A separable force with a repulsive part

(a) An s wave u(r), with u(0) = 0, has the energy ∫u′² − g(∫Au)² + h(∫Bu)², where A = e^(−r), B = e^(−3r), g = 20 and h = 200. Enclose its lowest energy E₀.
(b) As in (a), with g = 60.

Bounds are rounded outwards (lower ones down, upper ones up), and the test's values are rounded towards 1. Gaps and percentages come from the rounded numbers as printed.

(a) Dropping both positive terms, E₀ ≥ −g∫A² = −20(1/2) = −10. To keep the kinetic energy, let [·, ·] be the form of the inverse of κ² − d²/dr², so that [e^(−ar), e^(−br)] = 1/((a + b)(a + κ)(b + κ)). By Cauchy–Schwarz, E₀ ≥ −κ² exactly when g([A, A] − [A, B]²/(1/h + [B, B])) ≤ 1.

Without the repulsion, κ = 7/3 passes, as g[A, A] = 20(9/200) = 9/10 ≤ 1. So E₀ ≥ −49/9.

At κ = 4/3, [A, A] = 9/98, [A, B] = 9/364 and [B, B] = 3/338. The test gives 20(9/98 − (9/364)²/(469/33800)) ≤ 0.956, so E₀ ≥ −16/9.

At κ = 5/4, [A, A] = 8/81, [A, B] = 4/153 and [B, B] = 8/867. The test gives 20(8/81 − (4/153)²/(2467/173400)) ≥ 1.014, so E₀ < −25/16.

So −1.778 ≤ E₀ ≤ −1.562, a gap of 13% of the binding energy. Numerically (uncertified) E₀ ≈ −1.6122. On the same scale the lower bounds −10.000, −5.445 and −1.778 miss it by 520%, 238% and 10%, and the upper by 3.1%.

(b) Dropping both positive terms, E₀ ≥ −g∫A² = −60(1/2) = −30.

Without the repulsion, κ = 5 passes, as g[A, A] = 60(1/72) = 5/6 ≤ 1. So E₀ ≥ −25.

At κ = 7/2, [A, A] = 2/81, [A, B] = 1/117 and [B, B] = 2/507. The test gives 60(2/81 − (1/117)²/(907/101400)) ≤ 0.9915, so E₀ ≥ −49/4.

At κ = 10/3, [A, A] = 9/338, [A, B] = 9/988 and [B, B] = 3/722. The test gives 60(9/338 − (9/988)²/(661/72200)) ≥ 1.053, so E₀ < −100/9.

So −12.25 ≤ E₀ ≤ −11.11, a gap of 9.4% of the binding energy. Numerically (uncertified) E₀ ≈ −12.084. On the same scale the lower bounds −30.00, −25.00 and −12.25 miss it by 148%, 107% and 1.4%, and the upper by 8.1%.